The 2pπ level of AlHe¹⁴⁺ at R = 1.2 bohr

An electron in ℝ³ has H = −½Δ − 13/r_A − 2/r_B in atomic units, with A and B fixed 1.2 apart. In ξ = (r_A+r_B)/1.2 and η = (r_B−r_A)/1.2, 2pπ has axial angular momentum m = 1, no node in ξ and no node in η. We enclose the 2pπ eigenvalue E.

Bounds are rounded outwards (lower ones down, upper ones up). Gaps and percentages come from the printed numbers, unless stated otherwise.

At R = 0 the level is the 2p state of charge 15, at −225/8. At large R, 2pπ becomes A's n = 2 parabolic state with n₁ = 0, n₂ = 0, at −169/8. The multipole series −169/8 − 2/R + 12/(169R³) estimates −22.7506, without proof.

With E = −(25/18)p², 2r_Ar_B(H−E) splits into
X = −∂(ξ²−1)∂ + 1/(ξ²−1) + p²(ξ²−1) − 18ξ on ξ > 1 and Y = −∂(1−η²)∂ + 1/(1−η²) + p²(1−η²) − 13.2η on |η| < 1.
Let α be X's lowest eigenvalue, and β Y's lowest. Both grow with p, and they cancel at the p of 2pπ. So any p and λ with α ≥ λ ≥ −β prove E ≥ −(25/18)p², and the reverse inequalities prove the reverse.

For a lower bound take p = 4.08 and λ = −4.2, and put ν = 18/2p = 75/34 and x = 8.16(ξ−1). Expand in Laguerre functions, f = √x e^(−x/2) Σ cₖLₖ⁽¹⁾(x), whose squared norms go as the binomials C(k+1,1). X is the diagonal 16.32(k+1) − ν(ν−1) − 18, plus D†D with D = x d/dx + x/2 − 41/34, minus 4.08/(x+16.32). D†D is a sum of squares that link neighbouring k. The last term is −1/4 plus more squares, since f²x/(x+16.32) is the minimum of (f−d)² + xd²/16.32 over a second series d with coefficients dₖ. Dropping the squares that reach k ≥ 2 can only lower X + 4.2. It leaves a diagonal tail ≥ 32.2 and this form, exact in the proof and rounded here:
−0.3900c₀² + 31.86c₁² + (0.7059c₀ + 2c₁)² + 0.25(c₀ − d₀)² + 0.5(c₁ − d₁)² + 0.03064(d₀ − d₁)².
Gaussian elimination, here and below on the exact form, gives the pivots 0.281 (d₀), 0.136 (c₀), 0.522 (d₁), 21.6 (c₁). Each negative one counts an eigenvalue under λ, and with no negative pivot, α ≥ −4.2.

On series Σ (2l+1)uₗPₗ⁽¹⁾(η) of associated Legendre functions, Y − 4.2 has the form Σ C(l+1,2)[(2l+1)(l²+l−17.4)uₗ² + 13.2(l+2)(uₗ−uₗ₊₁)² + 16.6464(l+2)(l+3)(uₗ−uₗ₊₂)²/(2l+3)]. Dropping the squares that reach l ≥ 7 leaves a tail ≥ 38.6 and this symmetric 6×6 band matrix:
l | diagonal | to l+1 | to l+2 | pivot
1 | 33.35 | −39.6 | −39.95 | 33.4
2 | 169.7 | −158.4 | −142.7 | 123
3 | 700.5 | −396 | −332.9 | 307
4 | 2200 | −792 | −635.6 | 720
5 | 4590 | −1386 | – | 1184
6 | 8737 | – | – | 2054
With no negative pivot, β ≥ 4.2 and E ≥ −(25/18)(4.08)² ≥ −23.12.

For an upper bound keep every square, but set the coefficients with k ≥ 2 or l ≥ 7 to zero, which can only raise α and β. At p = 4.03, λ = −4.3 and ν = 900/403, X + 4.3 gives
−0.5842c₀² + 31.07c₁² + (0.7333c₀ + 2c₁)² + 2(−0.2667c₁)² + 0.25(c₀ − d₀)² + 0.5(c₁ − d₁)² + 0.03102(d₀ − d₁)² + 0.09305d₁²,
which is about −0.015 at (d₀, c₀, d₁, c₁) = (1, 1, 0, 0), so α < −4.3. Y − 4.3 gives Σ C(l+1,2)[(2l+1)(l²+l−17.5)uₗ² + 13.2(l+2)(uₗ−uₗ₊₁)² + 16.2409(l+2)(l+3)(uₗ−uₗ₊₂)²/(2l+3)], which is about −6376 at (u₁, u₂, u₃, u₄, u₅, u₆) = (100, 57, 26, 10, 3, 1). So β < 4.3 and E < −22.55.

Keeping N Laguerre and L Legendre terms, and tuning p, gives these bounds on E. The spreads are the distances between the two bounds on α, and on β, at the true p.
N | L | α spread | β spread | lower | upper | gap/(−E) | time
0 | 0 | – | – | −76.7 | none | – | 5 ms
2 | 2 | 0.0003 | 17 | −62.0 | −17.7 | 195% | 7 ms
2 | 4 | 0.0003 | 4 | −31.2 | −22.1 | 40% | 7 ms
2 | 6 | 0.0003 | 0.1 | −22.95 | −22.74 | 0.92% | 6 ms
2 | 8 | 0.0003 | 0.001 | −22.7572 | −22.7550 | 0.0097% | 8 ms
3 | 10 | 2×10⁻⁶ | 4×10⁻⁶ | −22.7552295 | −22.7552216 | 3.5×10⁻⁵% | 7 ms
4 | 12 | 2×10⁻⁸ | 6×10⁻⁹ | −22.755222273 | −22.755222230 | 1.9×10⁻⁷% | 8 ms
The first row, with no squares, solves 4p + 9/p − 81/p² = 29.45. With long cuts but one whole group of squares omitted, the bound is −44.3 without p²(1−η²) (95% too low), −28.0 without 13.2(1−η) (23% too low), −23.34 without D†D (2.6% too low) and −22.793 without the differences of the dₖ (0.17% too low). The estimate −22.7506 was 0.020% too high.

Uncertified, the eigenfunctions of X and Y for 2pπ have ⟨ξ⟩ = 1.268, ⟨ξ²⟩ = 1.642, ⟨η⟩ = 0.759 and ⟨η²⟩ = 0.604. So ⟨1/r_A⟩ = (5/3)(1.268 + 0.759)/(1.642 − 0.604) = 3.25, ⟨1/r_B⟩ = (5/3)(1.268 − 0.759)/(1.642 − 0.604) = 0.817. Their unrounded values give ⟨−½Δ⟩ = 21.2 and, by the virial theorem, dE/dR = 1.3.

Changing B's charge at R = 1.2, cuts that reach a gap of 0.01% before rounding give:
Z_B | p | N | L | E
0 | 3.9 | 2 | 9 | [−21.126, −21.124]
0.5 | 3.9 | 2 | 9 | [−21.533, −21.531]
1 | 4.0 | 2 | 8 | [−21.941, −21.938]
1.5 | 4.0 | 2 | 8 | [−22.349, −22.346]
2 | 4.0 | 2 | 8 | [−22.758, −22.755]
2.5 | 4.1 | 2 | 8 | [−23.167, −23.164]
3 | 4.1 | 2 | 8 | [−23.576, −23.573]
The lowest m = 1 level is concave in Z_B, with slope −⟨1/r_B⟩, so the chords beside 2 prove 0.812 ≤ ⟨1/r_B⟩ ≤ 0.824.